# Aronszajn's intermediate Hamiltonians, which keep a few squares of a positive perturbation: one C–C π bond and one C–N σ bond of the molecule O=C=C1CN1

The molecule C₃H₃NO (SMILES O=C=C1CN1, with its heavy atoms numbered from the left). Bond lengths in Å: C2–C3 1.28; C3–N 1.43. We keep 4 electrons in 4 localized RHF/6-31G orbitals, and freeze the other 32. Filled in the mean field: 1 = σ(C3–N), 2 = π(C2–C3). Empty: 3 = π*(C2–C3), 4 = σ*(C3–N). The exchange integrals (pq|pq) listed below are rounded up, to keep the repulsion positive.

H = Σ h_pq E_pq + ½ Σ (pq|rs) (E_pq E_rs − δ_qr E_ps), where E_pq = a†_p↑ a_q↑ + a†_p↓ a_q↓. It is defined by these rounded integrals, in units of 5 millihartree, with h_pq = h_qp and (pq|rs) = (qp|rs) = (rs|pq). Any others are zero.
h11 = −460, h22 = −340, h33 = −244, h44 = −271, h12 = 2, h14 = −28, h23 = 41, h24 = −2, h34 = 6
(11|11) = 138, (11|22) = 77, (11|33) = 72, (11|44) = 132, (22|22) = 98, (22|33) = 93, (22|44) = 79, (33|33) = 98, (33|44) = 75, (44|44) = 135
(12|12) = 4, (13|13) = 3, (14|14) = 35, (23|23) = 27, (24|24) = 4, (34|34) = 4
(11|14) = −4, (11|23) = −19, (11|24) = 2, (22|12) = 1, (22|13) = −1, (22|14) = 18, (22|23) = −5, (33|12) = 1, (33|14) = 15, (33|23) = 4, (44|14) = −4, (44|23) = −21, (44|24) = 1
(12|13) = −3, (12|14) = 1, (12|23) = −1, (12|24) = 3, (12|34) = −3, (13|23) = 1, (13|24) = −3, (13|34) = 3, (14|23) = −7, (23|24) = −1, (23|34) = 1, (24|34) = −3

Proved bounds are rounded outwards, and the gaps between them come from the printed numbers. Means, estimates and other approximate numbers below are rounded one at a time, so a list of them can miss its exact total in the last digit, and one that shows as zero may just be small.

Let E be the lowest energy of 4 electrons in a singlet. The plan is to write H = B + V, where B's spectrum is known and V is positive, and then to keep just enough of V. We use the whole space to decide what to keep. But the proof needs V's action on only a few states, so it also works when there are infinitely many, provided that B has only finitely many levels, and no continuum, below E. Write n1 = E_11, T12 = E_12 + E_21 and so on.

## A trial state

H is small enough to diagonalize numerically, so we use the ground state and its energy to choose a short trial state, allowing up to nine configurations and 30 determinants in all. For an upper bound, mix these configurations, where |20↑↓⟩ means a†_1↑ a†_1↓ a†_3↑ a†_4↓ acting on the vacuum, and so on:
φ1 = |2200⟩
φ2 = |2020⟩
φ3 = |0202⟩
φ4 = |↑↓↑↓⟩ − |↑↓↓↑⟩ − |↓↑↑↓⟩ + |↓↑↓↑⟩
φ5 = |0022⟩
φ6 = |20↑↓⟩ − |20↓↑⟩
φ7 = |2002⟩
φ8 = |↑↓20⟩ − |↓↑20⟩
φ9 = |↑2↓0⟩ − |↓2↑0⟩
The determinant |2200⟩ has the energy −2·460 − 2·340 + 138 + 98 + 4·77 − 2·4 = −1064. By the Slater–Condon rules, the lower triangle of ⟨φi|H + 1064|φj⟩ is
φ1: 0
φ2: 27, 174
φ3: 35, 0, 383
φ4: 20, 2, 2, 1002
φ5: 0, 35, 27, 20, 559
φ6: −2, 12, 0, 10, 0, 432
φ7: 4, 4, 4, −6, 3, 12, 333
φ8: −2, 6, 0, 26, 0, −6, 0, 510
φ9: −2, 2, 0, 2, 0, −6, 0, −54, 324
Take ψ = 200 φ1 − 30 φ2 − 18 φ3 − 4 φ4 + 3 φ5 + 2 φ6 − 2 φ7 + φ8 + 2 φ9. Then ⟨ψ|H + 1064|ψ⟩ = −319695 and ⟨ψ|ψ⟩ = 41319, so E ≤ −1064 − 319695/41319 ≤ −1071.73.

## Choosing the solvable part

Taking V to be the whole repulsion would leave a lowest energy of about −1639, which is far too low. So put only the repulsion of the density's fluctuation into V. That is ½ Σ (pq|rs) δE_pq δE_rs, with each δE measured from its mean in φ1, and an exact Cholesky factorization shows that it is a sum of squares. What it leaves of H is
−780 − 120 n1 − 56.5 n2 + 20 n3 + 62 n4 + 3 T12 − 1.5 T13 + T14 − 3.5 T23 + 0.5 T24 + 6.5 T34
Squaring a_p ± a_q and its adjoint bounds each ±T_pq by n_p + n_q, by 4 − n_p − n_q, and so by 2. Use the first if φ1 has fewer than two electrons in p and q, the second if it has more, and otherwise 2. Putting those squares into V too leaves
B = −805 − 117 n1 − 53.5 n2 + 13.5 n3 + 55.5 n4

From here on, measure energies from −1064, so that the upper bound from ψ is −7.73. With the occupations written in a row, the lowest of B's 20 singlet levels are
−82 for 2200, −15 for 2110, 27 for 2101, 48.5 for 1210, 52 for 2020
Each square that we keep will have rank one, so adding it to B can lift only one level past a given energy. So a tight bound needs a square for each level of B below E. If no level lies between E and the energy of ψ, that is two squares.

## Keeping one square

Since V = H − B is positive, the Cauchy–Schwarz inequality gives V ≥ V|ψ⟩⟨ψ|V/⟨ψ|V|ψ⟩. More generally, for several states u,
V ≥ Σ V|u_j⟩ (S⁻¹)_jk ⟨u_k|V, with S_jk = ⟨u_j|V|u_k⟩,
because the difference is (1 − R)† V (1 − R), for R = Σ |u_j⟩ (S⁻¹)_jk ⟨u_k|V. Call B plus the right-hand side H′. It acts on each u just as H does, so it is best to start with a good trial state.
For the normalized ψ, V has a mean of about 68.1, and Vψ has a length of about 78.1, with 88% of its weight on 2200 and 9.5% on 0202, leaving out any smaller parts.

The lowest levels of H′ are now about −15.06, −7.80 and 27.04. In its lowest state, the part of V that has been left out has a mean of about 122.85.

## The second square

Let w be the lowest state of H′, normalized, and V′ the part of V that is left out. Adding a state χ to the u raises the energy of w by ⟨χ|V′|w⟩²/⟨χ|V′|χ⟩, but the lowest level can't rise past the present second one. For each new square, we evaluate that formula for every configuration of up to six determinants that the u don't already span. The leading candidates are those in the top three, either by that formula or by their weight in w. Here are the leading candidates out of 20 configurations, with computed values.

|2200⟩: weight 0.010 in w, raises its energy by 1.42, new lowest level −14.48
|2↑↓0⟩ − |2↓↑0⟩: weight 0.990 in w, raises its energy by 122.84, new lowest level −7.87
|2020⟩: weight 0.000 in w, raises its energy by 1.72, new lowest level −14.46
|0↑↓2⟩ − |0↓↑2⟩: weight 0.000 in w, raises its energy by 7.44, new lowest level −10.20

Take χ1 = |2↑↓0⟩ − |2↓↑0⟩. For the normalized χ1, V has a mean of about 124.0, and Vχ1 has a length of about 130.9, with 90% of its weight on 2110 and 7.2% on 0112, leaving out any smaller parts.

The lowest levels of H′ are now about −7.87, 26.94 and 48.46. In its lowest state, the part of V that has been left out has a mean of about 0.20.
The lowest level is now within about 12% of the upper bound, which is our rule for stopping.

## Proving the bound

Completing squares in two different orders shows that the number of levels of H′ below L is the number of levels of B below L, less the number of negative eigenvalues of the Weinstein–Aronszajn matrix
W_jk = S_jk + ⟨u_j|V (B − L)⁻¹ V|u_k⟩.
Take L = −7.88, which has two levels of B below it. With the states as written, and not normalized, the lower triangle of W is about
ψ: −3456
χ1: 3626, −4052
Gaussian elimination in exact arithmetic, on the unrounded matrix, gives pivots of about −3456 and −247, of which two are negative. So H′ has no level below L, and E ≥ −1064 − 7.88 = −1071.88.

## Result

So −1071.88 ≤ E ≤ −1071.73 is proved for this Hamiltonian. The window is 0.15 wide (about 0.75 millihartree), against the 7.73 by which the upper bound lies below the mean-field determinant. Diagonalizing in floating point gives E ≈ −1071.80, which isn't part of the proof.

# The same method for 6 electrons in 5 orbitals of lithium acetylide with its C2–C3–H angle at 125°

Lithium acetylide (C₂HLi, SMILES [Li]C#C, with its heavy atoms numbered from the left), with its C2–C3–H angle set to 125°. It lies in the xy plane. Bond lengths in Å: C2–C3 1.21. We keep 6 electrons in 5 localized RHF/cc-pVDZ orbitals, and freeze the other 10. Filled in the mean field: 1 = σ(C2–C3), 2 = π(C2–C3), 3 = πz(C2–C3). Empty: 4 = πz*(C2–C3), 5 = σ*(C2–C3). The exchange integrals (pq|pq) listed below are rounded up, to keep the repulsion positive.

H = Σ h_pq E_pq + ½ Σ (pq|rs) (E_pq E_rs − δ_qr E_ps), where E_pq = a†_p↑ a_q↑ + a†_p↓ a_q↓. It is defined by these rounded integrals, in millihartree, with h_pq = h_qp and (pq|rs) = (qp|rs) = (rs|pq). Any others are zero.
h11 = −3630, h22 = −2547, h33 = −2558, h44 = −2318, h55 = −1993, h12 = −66, h15 = 33, h25 = −79, h34 = 42
(11|11) = 771, (11|22) = 509, (11|33) = 527, (11|44) = 538, (11|55) = 698, (22|22) = 464, (22|33) = 410, (22|44) = 439, (22|55) = 498, (33|33) = 454, (33|44) = 471, (33|55) = 507, (44|44) = 520, (44|55) = 545, (55|55) = 685
(12|12) = 69, (13|13) = 78, (14|14) = 30, (15|15) = 128, (23|23) = 20, (24|24) = 22, (25|25) = 30, (34|34) = 128, (35|35) = 30, (45|45) = 47
(11|12) = 32, (11|15) = 3, (11|25) = 28, (11|34) = 3, (22|15) = −23, (22|25) = 17, (22|34) = −31, (33|12) = 15, (33|15) = 5, (33|25) = 15, (33|34) = 8, (44|12) = 11, (44|15) = −2, (44|25) = 13, (44|34) = −2, (55|12) = 25, (55|15) = 3, (55|25) = 20, (55|34) = 3
(12|15) = 18, (12|25) = −1, (12|34) = 19, (13|23) = −3, (13|24) = 18, (13|35) = 2, (13|45) = 54, (14|23) = 9, (14|24) = −6, (14|35) = 29, (14|45) = −1, (15|25) = 11, (15|34) = 96, (23|24) = −7, (23|35) = 6, (23|45) = −2, (24|35) = −3, (24|45) = 13, (25|34) = 12, (35|45) = 1

Let E be the lowest energy of 6 electrons in a singlet.

## A trial state

H is small enough to diagonalize numerically, so we use the ground state and its energy to choose a short trial state, allowing up to nine configurations and 30 determinants in all. For an upper bound, mix these configurations, where |↑2↓↑↓⟩ means a†_1↑ a†_2↑ a†_2↓ a†_3↓ a†_4↑ a†_5↓ acting on the vacuum, and so on:
φ1 = |22200⟩
φ2 = |22020⟩
φ3 = |↑2↑↓↓⟩ − 2|↑2↓↑↓⟩ + |↑2↓↓↑⟩ + |↓2↑↑↓⟩ − 2|↓2↑↓↑⟩ + |↓2↓↑↑⟩
φ4 = |02202⟩
φ5 = |20220⟩
φ6 = |2↑↑↓↓⟩ − |2↑↓↑↓⟩ − |2↓↑↓↑⟩ + |2↓↓↑↑⟩
φ7 = |22002⟩
φ8 = |02022⟩
φ9 = |20202⟩
The determinant |22200⟩ has the energy −2·3630 − 2·2547 − 2·2558 + 771 + 464 + 454 + 4·509 + 4·527 + 4·410 − 2·69 − 2·78 − 2·20 = −10331. By the Slater–Condon rules, the lower triangle of ⟨φi|H + 10331|φj⟩ is
φ1: 0
φ2: 128, 798
φ3: 576, 252, 26274
φ4: 128, 0, 252, 3238
φ5: 22, 20, 0, 0, 736
φ6: 54, 52, 12, 0, 10, 6534
φ7: 30, 47, −324, 78, 0, 10, 2277
φ8: 0, 128, 576, 128, 0, 0, 30, 4014
φ9: 30, 0, 0, 69, 47, 52, 20, 0, 2335
Take ψ = 200 φ1 − 29 φ2 − 4 φ3 − 7 φ4 − 5 φ5 − φ6 − 2 φ7 + 2 φ8 − 2 φ9. Then ⟨ψ|H + 10331|ψ⟩ = −1509366 and ⟨ψ|ψ⟩ = 41123, so E ≤ −10331 − 1509366/41123 ≤ −10367.7.

## Choosing the solvable part

Taking V to be the whole repulsion would leave a lowest energy of about −17508, which is far too low. So put only the repulsion of the density's fluctuation into V. That is ½ Σ (pq|rs) δE_pq δE_rs, with each δE measured from its mean in φ1, and an exact Cholesky factorization shows that it is a sum of squares. What it leaves of H is
−9162 − 554 n1 − 83.5 n2 − 131 n3 + 204.5 n4 + 953 n5 + 11 T12 + 4 T25 + 2 T34
Squaring a_p ± a_q and its adjoint bounds each ±T_pq by n_p + n_q, by 4 − n_p − n_q, and so by 2. Use the first if φ1 has fewer than two electrons in p and q, the second if it has more, and otherwise 2. Putting those squares into V too leaves
B = −9218 − 543 n1 − 72.5 n2 − 131 n3 + 204.5 n4 + 953 n5

From here on, measure energies from −10331, so that the upper bound from ψ is −36.7. With the occupations written in a row, the lowest of B's 50 singlet levels are
−380 for 22200, −103 for 21210, −44.5 for 22110, 174 for 20220, 232.5 for 21120, 291 for 22020
Each square that we keep will have rank one, so adding it to B can lift only one level past a given energy. So a tight bound needs a square for each level of B below E. If no level lies between E and the energy of ψ, that is three squares.

## Keeping one square

For the normalized ψ, V has a mean of about 316, and Vψ has a length of about 375, with 82% of its weight on 22200, 7.6% on 12111, 7.0% on 02202 and 1.7% on 22020, leaving out any smaller parts.

The lowest levels of H′ are now about −103.0, −46.0 and −35.9. In its lowest state, the part of V that has been left out has a mean of about 440.0.

## The second square

Here are the leading candidates out of 50 configurations, with computed values.

|22200⟩: weight 0.000 in w, raises its energy by 0.0, new lowest level −103.0
|22↑↓0⟩ − |22↓↑0⟩: weight 0.000 in w, raises its energy by 0.0, new lowest level −103.0
|2↑2↓0⟩ − |2↓2↑0⟩: weight 1.000 in w, raises its energy by 440.0, new lowest level −46.0
2|↑↑↓2↓⟩ − |↑↓↑2↓⟩ − |↑↓↓2↑⟩ − |↓↑↑2↓⟩ − |↓↑↓2↑⟩ + 2|↓↓↑2↑⟩: weight 0.000 in w, raises its energy by 19.9, new lowest level −88.7
|0↑2↓2⟩ − |0↓2↑2⟩: weight 0.000 in w, raises its energy by 24.6, new lowest level −83.2

Take χ1 = |2↑2↓0⟩ − |2↓2↑0⟩. For the normalized χ1, V has a mean of about 440, and Vχ1 has a length of about 479, with 84% of its weight on 21210, 7.1% on 01212 and 6.3% on 11121, leaving out any smaller parts.

The lowest levels of H′ are now about −46.0, −35.9 and 174.1. In its lowest state, the part of V that has been left out has a mean of about 469.8.

## The third square

|22200⟩: weight 0.151 in w, raises its energy by 0.3, new lowest level −45.9
|22↑↓0⟩ − |22↓↑0⟩: weight 0.845 in w, raises its energy by 469.8, new lowest level −37.5
|22020⟩: weight 0.003 in w, raises its energy by 0.3, new lowest level −45.9
|↑220↓⟩ − |↓220↑⟩: weight 0.000 in w, raises its energy by 26.7, new lowest level −38.4
|↑202↓⟩ − |↓202↑⟩: weight 0.000 in w, raises its energy by 31.5, new lowest level −38.1

Take χ2 = |22↑↓0⟩ − |22↓↑0⟩. For the normalized χ2, V has a mean of about 556, and Vχ2 has a length of about 612, with 82% of its weight on 22110, 7.1% on 12021, 5.1% on 12201 and 4.4% on 02112, leaving out any smaller parts.

The lowest levels of H′ are now about −37.5, 174.0 and 222.2. In its lowest state, the part of V that has been left out has a mean of about 0.4.
The lowest level is now within about 12% of the upper bound, which is our rule for stopping.

## Proving the bound

Take L = −37.5, which has three levels of B below it. With the states as written, and not normalized, the lower triangle of W is about
ψ: −83378
χ1: 0, −4986
χ2: −84189, 0, −86973
Gaussian elimination in exact arithmetic, on the unrounded matrix, gives pivots of about −83378, −4986 and −1966, of which three are negative. So H′ has no level below L, and E ≥ −10331 − 37.5 = −10368.5.

## Result

So −10368.5 ≤ E ≤ −10367.7 is proved for this Hamiltonian. The window is 0.8 millihartree wide, against the 36.7 by which the upper bound lies below the mean-field determinant. Diagonalizing in floating point gives E ≈ −10368.2, which isn't part of the proof.

# The same method for 4 electrons in 4 orbitals of triazene with its N1–N2–N3–H6 dihedral at 80°

Triazene (H₃N₃, SMILES NN=N, with its heavy atoms numbered from the left), turned about its N2–N3 bond so that the dihedral N1–N2–N3–H6 is 80° (from 0°). Bond lengths in Å: N1–N2 1.32; N2–N3 1.22. We keep 4 electrons in 4 localized RHF/def2-SVP orbitals, and freeze the other 20. Filled in the mean field: 1 = σ(N2–N3), 2 = p(N2) + sp(N3). Empty: 3 = π*(N1–N2–N3), 4 = σ*(N2–N3). The exchange integrals (pq|pq) listed below are rounded up, to keep the repulsion positive.

H = Σ h_pq E_pq + ½ Σ (pq|rs) (E_pq E_rs − δ_qr E_ps), where E_pq = a†_p↑ a_q↑ + a†_p↓ a_q↓. It is defined by these rounded integrals, in units of 10 millihartree, with h_pq = h_qp and (pq|rs) = (qp|rs) = (rs|pq). Any others are zero.
h11 = −314, h22 = −219, h33 = −172, h44 = −156, h12 = 4, h13 = −1, h14 = 13, h23 = −9, h24 = 5, h34 = −1
(11|11) = 86, (11|22) = 57, (11|33) = 58, (11|44) = 77, (22|22) = 58, (22|33) = 47, (22|44) = 57, (33|33) = 57, (33|44) = 57, (44|44) = 77
(12|12) = 8, (13|13) = 5, (14|14) = 16, (23|23) = 10, (24|24) = 7, (34|34) = 4
(11|12) = −6, (11|13) = −1, (11|14) = −2, (11|23) = 1, (11|24) = −5, (11|34) = −5, (22|12) = 2, (22|13) = 3, (22|14) = −5, (22|23) = 8, (22|24) = 2, (33|12) = −2, (33|13) = −2, (33|14) = 5, (33|23) = −3, (33|24) = −4, (33|34) = −3, (44|12) = −6, (44|14) = −2, (44|23) = 1, (44|24) = −3, (44|34) = −2
(12|13) = 1, (12|14) = −4, (12|23) = 5, (12|24) = 2, (12|34) = −2, (13|14) = −4, (13|23) = 3, (13|34) = 2, (14|23) = −7, (14|24) = −6, (23|24) = 4, (23|34) = −1

Let E be the lowest energy of 4 electrons in a singlet.

## A trial state

H is small enough to diagonalize numerically, so we use the ground state and its energy to choose a short trial state, allowing up to nine configurations and 30 determinants in all. For an upper bound, mix these configurations, where |20↑↓⟩ means a†_1↑ a†_1↓ a†_3↑ a†_4↓ acting on the vacuum, and so on:
φ1 = |2200⟩
φ2 = |2020⟩
φ3 = |0202⟩
φ4 = |↑↑↓↓⟩ − |↑↓↑↓⟩ − |↓↑↓↑⟩ + |↓↓↑↑⟩
φ5 = |20↑↓⟩ − |20↓↑⟩
φ6 = |↑↓02⟩ − |↓↑02⟩
φ7 = |2002⟩
φ8 = |2↑↓0⟩ − |2↓↑0⟩
φ9 = |02↑↓⟩ − |02↓↑⟩
The determinant |2200⟩ has the energy −2·314 − 2·219 + 86 + 58 + 4·57 − 2·8 = −710. By the Slater–Condon rules, the lower triangle of ⟨φi|H + 710|φj⟩ is
φ1: 0
φ2: 10, 103
φ3: 16, 0, 309
φ4: −28, −24, −24, 864
φ5: 8, −20, 0, −10, 300
φ6: 12, 0, 0, −8, 6, 504
φ7: 7, 4, 8, 4, −18, −16, 209
φ8: 0, −22, 0, 36, −12, 0, 0, 102
φ9: −8, 0, −14, 28, 16, −8, 0, 8, 508
Take ψ = 200 φ1 − 20 φ2 − 10 φ3 + 6 φ4 − 7 φ5 − 5 φ6 − 7 φ7 − 7 φ8 + 3 φ9. Then ⟨ψ|H + 710|ψ⟩ = −141965 and ⟨ψ|ψ⟩ = 40957, so E ≤ −710 − 141965/40957 ≤ −713.46.

## Choosing the solvable part

Taking V to be the whole repulsion would leave a lowest energy of about −1072, which is far too low. So put only the repulsion of the density's fluctuation into V. That is ½ Σ (pq|rs) δE_pq δE_rs, with each δE measured from its mean in φ1, and an exact Cholesky factorization shows that it is a sum of squares. What it leaves of H is
−516 − 85.5 n1 − 30.5 n2 + 60 n4 − 0.5 T12 + 2 T13 − T14 + 6 T23 + 2 T24 − 8.5 T34
Squaring a_p ± a_q and its adjoint bounds each ±T_pq by n_p + n_q, by 4 − n_p − n_q, and so by 2. Use the first if φ1 has fewer than two electrons in p and q, the second if it has more, and otherwise 2. Putting those squares into V too leaves
B = −540 − 85 n1 − 30 n2 − 8.5 n3 + 51.5 n4

From here on, measure energies from −710, so that the upper bound from ψ is −3.46. With the occupations written in a row, the lowest of B's 20 singlet levels are
−60 for 2200, −38.5 for 2110, −17 for 2020, 16.5 for 1210, 21.5 for 2101, 38 for 1120
Each square that we keep will have rank one, so adding it to B can lift only one level past a given energy. So a tight bound needs a square for each level of B below E. If no level lies between E and the energy of ψ, that is three squares.

## Keeping one square

For the normalized ψ, V has a mean of about 54.0, and Vψ has a length of about 57.8, with 93% of its weight on 2200 and 2.9% on 0202, leaving out any smaller parts.

The lowest levels of H′ are now about −38.53, −17.11 and −4.08. In its lowest state, the part of V that has been left out has a mean of about 89.41.

## The second square

Here are the leading candidates out of 20 configurations, with computed values.

|2200⟩: weight 0.002 in w, raises its energy by 1.43, new lowest level −38.18
|2↑↓0⟩ − |2↓↑0⟩: weight 0.998 in w, raises its energy by 89.40, new lowest level −17.97
|2020⟩: weight 0.000 in w, raises its energy by 1.84, new lowest level −38.26
|0↑↓2⟩ − |0↓↑2⟩: weight 0.000 in w, raises its energy by 2.07, new lowest level −37.16

Take χ1 = |2↑↓0⟩ − |2↓↑0⟩. For the normalized χ1, V has a mean of about 89.5, and Vχ1 has a length of about 96.5, with 86% of its weight on 2110, 2.7% on 0112, 2.6% on 2020 and 2.1% on 1021, leaving out any smaller parts.

The lowest levels of H′ are now about −17.97, −4.08 and 15.32. In its lowest state, the part of V that has been left out has a mean of about 112.97.

## The third square

|2200⟩: weight 0.013 in w, raises its energy by 55.52, new lowest level −4.09
|2020⟩: weight 0.937 in w, raises its energy by 112.91, new lowest level −4.08
|↑2↓0⟩ − |↓2↑0⟩: weight 0.000 in w, raises its energy by 0.55, new lowest level −17.81
|↑02↓⟩ − |↓02↑⟩: weight 0.000 in w, raises its energy by 4.39, new lowest level −15.91

Take χ2 = |2020⟩. For the normalized χ2, V has a mean of about 120.0, and Vχ2 has a length of about 128.1, with 88% of its weight on 2020, 4.4% on 1021 and 1.6% on 0022, leaving out any smaller parts.

The lowest levels of H′ are now about −4.08, 15.30 and 21.36. In its lowest state, the part of V that has been left out has a mean of about 1.17.

## The fourth square

|2200⟩: weight 0.966 in w, raises its energy by 0.01, new lowest level −4.08
|2↑0↓⟩ − |2↓0↑⟩: weight 0.004 in w, raises its energy by 0.35, new lowest level −4.00
|↑↓20⟩ − |↓↑20⟩: weight 0.004 in w, raises its energy by 0.38, new lowest level −3.98
|0220⟩: weight 0.002 in w, raises its energy by 0.18, new lowest level −4.00

Take χ3 = |↑↓20⟩ − |↓↑20⟩. For the normalized χ3, V has a mean of about 112.0, and Vχ3 has a length of about 117.0, with 92% of its weight on 1120, 2.4% on 0121 and 1.9% on 1111, leaving out any smaller parts.

The lowest levels of H′ are now about −3.98, 15.48 and 21.38. In its lowest state, the part of V that has been left out has a mean of about 0.79.

## The fifth square

|2200⟩: weight 0.969 in w, raises its energy by 0.03, new lowest level −3.97
|2↑0↓⟩ − |2↓0↑⟩: weight 0.004 in w, raises its energy by 0.33, new lowest level −3.90
|20↑↓⟩ − |20↓↑⟩: weight 0.002 in w, raises its energy by 0.01, new lowest level −3.98
|↑02↓⟩ − |↓02↑⟩: weight 0.001 in w, raises its energy by 0.13, new lowest level −3.93
|0220⟩: weight 0.002 in w, raises its energy by 0.18, new lowest level −3.90

Take χ4 = |2↑0↓⟩ − |2↓0↑⟩. For the normalized χ4, V has a mean of about 79.5, and Vχ4 has a length of about 81.4, with 95% of its weight on 2101, leaving out any smaller parts.

The lowest levels of H′ are now about −3.90, 15.48 and 33.88. In its lowest state, the part of V that has been left out has a mean of about 0.46.

## The sixth square

|2200⟩: weight 0.973 in w, raises its energy by 0.03, new lowest level −3.89
|20↑↓⟩ − |20↓↑⟩: weight 0.003 in w, raises its energy by 0.00, new lowest level −3.90
|↑2↓0⟩ − |↓2↑0⟩: weight 0.001 in w, raises its energy by 0.08, new lowest level −3.89
|↑02↓⟩ − |↓02↑⟩: weight 0.001 in w, raises its energy by 0.11, new lowest level −3.85
|0220⟩: weight 0.002 in w, raises its energy by 0.18, new lowest level −3.82
|0202⟩: weight 0.002 in w, raises its energy by 0.00, new lowest level −3.90

Take χ5 = |0220⟩. For the normalized χ5, V has a mean of about 118.0, and Vχ5 has a length of about 119.4, with 98% of its weight on 0220, leaving out any smaller parts.

The lowest levels of H′ are now about −3.82, 15.50 and 33.89. In its lowest state, the part of V that has been left out has a mean of about 0.28.
The lowest level is now within about 12% of the upper bound, which is our rule for stopping.

## Proving the bound

Take L = −3.83, which has three levels of B below it. With the states as written, and not normalized, the lower triangle of W is about
ψ: 10513
χ1: −220, −293
χ2: 145, 223, −962
χ3: −1877, 6.39, 98.0, 807
χ4: 1551, −7.79, 9.58, −26.2, 664
χ5: 947, 10.9, −54.3, 1.10, 0.0659, 258
Gaussian elimination in exact arithmetic, on the unrounded matrix, gives pivots of about 10513, −297, −793, 487, 310 and −31, of which three are negative. So H′ has no level below L, and E ≥ −710 − 3.83 = −713.83.

## Result

So −713.83 ≤ E ≤ −713.46 is proved for this Hamiltonian. The window is 0.37 wide (about 3.7 millihartree), against the 3.46 by which the upper bound lies below the mean-field determinant. Diagonalizing in floating point gives E ≈ −713.71, which isn't part of the proof.